Pairing of 8 active neutrons in the orbits above ¹⁰⁰Sn: quasi-spin bounds

Above a frozen core, the model keeps four levels (d5/2, g7/2, s1/2, d3/2) at ε = 0, 0.2, 2.4, 2.6 MeV, with room for Ω = 3, 4, 1, 2 time-reversed pairs. All 8 neutrons are paired (seniority 0). With p_j pairs in level j, and S₊ = Σ S_j₊ creating a pair in any state,
H = 0.4 p₂ + 4.8 p₃ + 5.2 p₄ − G S₊S₋, G = 1.5 MeV.
Bound the lowest energy E in this sector.

Bounds are rounded outwards (lower ones down, upper ones up), and the terms that go into them to the safe side. Gaps come from the printed numbers, unless stated otherwise.

The levels are quasi-spins 3/2, 2, 1/2, 1, with S_j₊S_j₋ = p_j(Ω_j − p_j + 1). The Fermi sea p = (3, 1, 0, 0) gives E ≤ 0.4 − 1.5·(3·1 + 1·4) = −10.1. The total quasi-spin is ≤ 5, so its Casimir gives S₊S₋ ≤ 4·7 = 28 and E ≥ 0.4 − 1.5·28 = −41.6. The state φ that attains 28 fills each level to 2/5, and has energy (2/5)·16.8 − 42 ≤ −35.28.

Pair vibrations (RPA). Close the lowest level, with three pairs and energy 0. Let b = S_j₋/√Ω_j above and S_j₊/√Ω_j below. Then b†b is at most the number of excitations and [b, b†] ≤ 1, so Bogoliubov's sum of squares for true bosons, if stable, still bounds H from below. Give the bosons the coupling 0.026, and bound the other 1.474 of G by the Casimir. The modes solve
3/z + 4/(0.4 − z) + 1/(4.8 − z) + 2/(5.2 − z) = 1/0.026.
At z = 0.243 the left side is at most 12.35 + 25.48 + 0.22 + 0.41 < 1/0.026, so this chemical potential is stable, and the root below that is ≤ 0.131. Its shift from the closed level gives the zero-point energy, and the extra pair counts at the chemical potential, so E ≥ 0 + 0.243 − (0.131 − 0) − 1.474·28 ≥ −41.16.

Schur complement. The state φ draws 4 of 10 places without replacement, so its energy variance is (4·6/9)·[77.76/10 − (16.8/10)²] ≤ 13.21. Orthogonal to φ the quasi-spin is ≤ 4, so S₊S₋ ≤ 3·6 and H ≥ 0.4 − 1.5·18 = −26.6. The lower root of (−35.28 − E)(−26.6 − E) = 13.21 gives E ≥ −36.601.

Barta. No off-diagonal element of H is positive, so E is at least the least local energy Hψ/ψ of any ψ > 0. With the amplitude Π x_j^p_j on each placement of the 4 pairs, Hψ/ψ = Σ 2ε_j p_j − G[4 + (Σ p_j/x_j)(Σ (Ω_j − p_j) x_j)]. For x = 1, 0.971, 0.723, 0.723, the five lowest of the 20 fillings p and the highest are
(0, 3, 1, 0): 6 − 1.5·(4 + 4.4728·5.417) ≥ −36.344
(0, 4, 0, 0): 1.6 − 1.5·(4 + 4.1195·5.169) ≥ −36.341
(0, 1, 1, 2): 15.6 − 1.5·(4 + 5.1793·5.913) ≥ −36.338
(1, 3, 0, 0): 1.2 − 1.5·(4 + 4.0896·5.14) ≥ −36.331
(2, 2, 0, 0): 0.8 − 1.5·(4 + 4.05974·5.111) ≥ −36.324
(2, 0, 0, 2): 10.4 − 1.5·(4 + 4.7663·5.607) ≥ −35.687
So E ≥ −36.344.

Two-level pieces. Write H as a sum of three pieces, each with one step of the spectrum and a share of G, so that E is at least the sum of their minima. With q pairs above level k, a piece is tridiagonal in q, for two quasi-spins that Perron–Frobenius makes maximal.
k | piece | quasi-spins | q | lowest ≥
1 | 0.4 q − 0.12 S₊S₋ | 3/2, 7/2 | 1 to 4 | −2.317
2 | 4.4 q − 1.29 S₊S₋ | 7/2, 3/2 | 0 to 3 | −31.646
3 | 0.4 q − 0.09 S₊S₋ | 4, 1 | 0 to 2 | −2.270
Piece 1 has diagonal (−0.8, −1.12, −0.96, −0.32) and off-diagonal −0.12·(6, √60, √48). Shifted by 2.317, its pivots are 1.52, 0.855, 0.347, 0.0039 > 0.
Piece 2 has diagonal (−20.64, −18.82, −11.84, 0.3) and off-diagonal −1.29·(√48, √60, 6). Shifted by 31.646, its pivots are 11.0, 5.57, 1.88, 2.5×10⁻⁶ > 0.
Piece 3 has diagonal (−1.8, −1.4, −0.64) and off-diagonal −0.09·(√40, 6). Shifted by 2.270, its pivots are 0.470, 0.181, 0.016 > 0.
Summing all three, E ≥ −36.233.

The projected BCS state (S₁₊ + 0.97 S₂₊ + 0.73 S₃₊ + 0.71 S₄₊)⁴|0⟩/4! has a squared norm of about 95.5, the t⁴ coefficient of (1 + t)³ (1 + 0.9409 t)⁴ (1 + 0.5329 t) (1 + 0.5041 t)². It has ⟨p⟩ ≈ 1.37, 1.76, 0.296, 0.567 and, from unrounded values, Σ 2ε_j⟨p_j⟩ ≤ 5.07244 and ⟨S₊S₋⟩ ≥ 27.466037, so E ≤ 5.07244 − 1.5·27.466037 ≤ −36.1266. Barta's least and greatest local energies Hψ/ψ for a converged ψ > 0 (20 components, 20 ms) give −36.1271 ≤ E ≤ −36.1270, with ⟨p⟩ ≈ 1.37, 1.77, 0.294, 0.567. That upper bound is a gain of 26.027 MeV on the sea, of which this projected state misses 0.0015%.

The column G = 1.5 gives the gap from each lower bound above to −36.1270, as a share of that gain. The other two use their own gains, and retuned, unrounded bounds.
method | G = 0.375 | G = 1.5 | G = 6 | time
Casimir | 83% | 21% | 5.1% | <1 ms
bosons | 72% | 19% | 4.7% | 80 ms
Schur | 55% | 1.8% | 0.022% | <1 ms
Barta | 5.7% | 0.83% | 0.052% | 30 ms
two-level pieces | 6.7% | 0.41% | 0.023% | 40 ms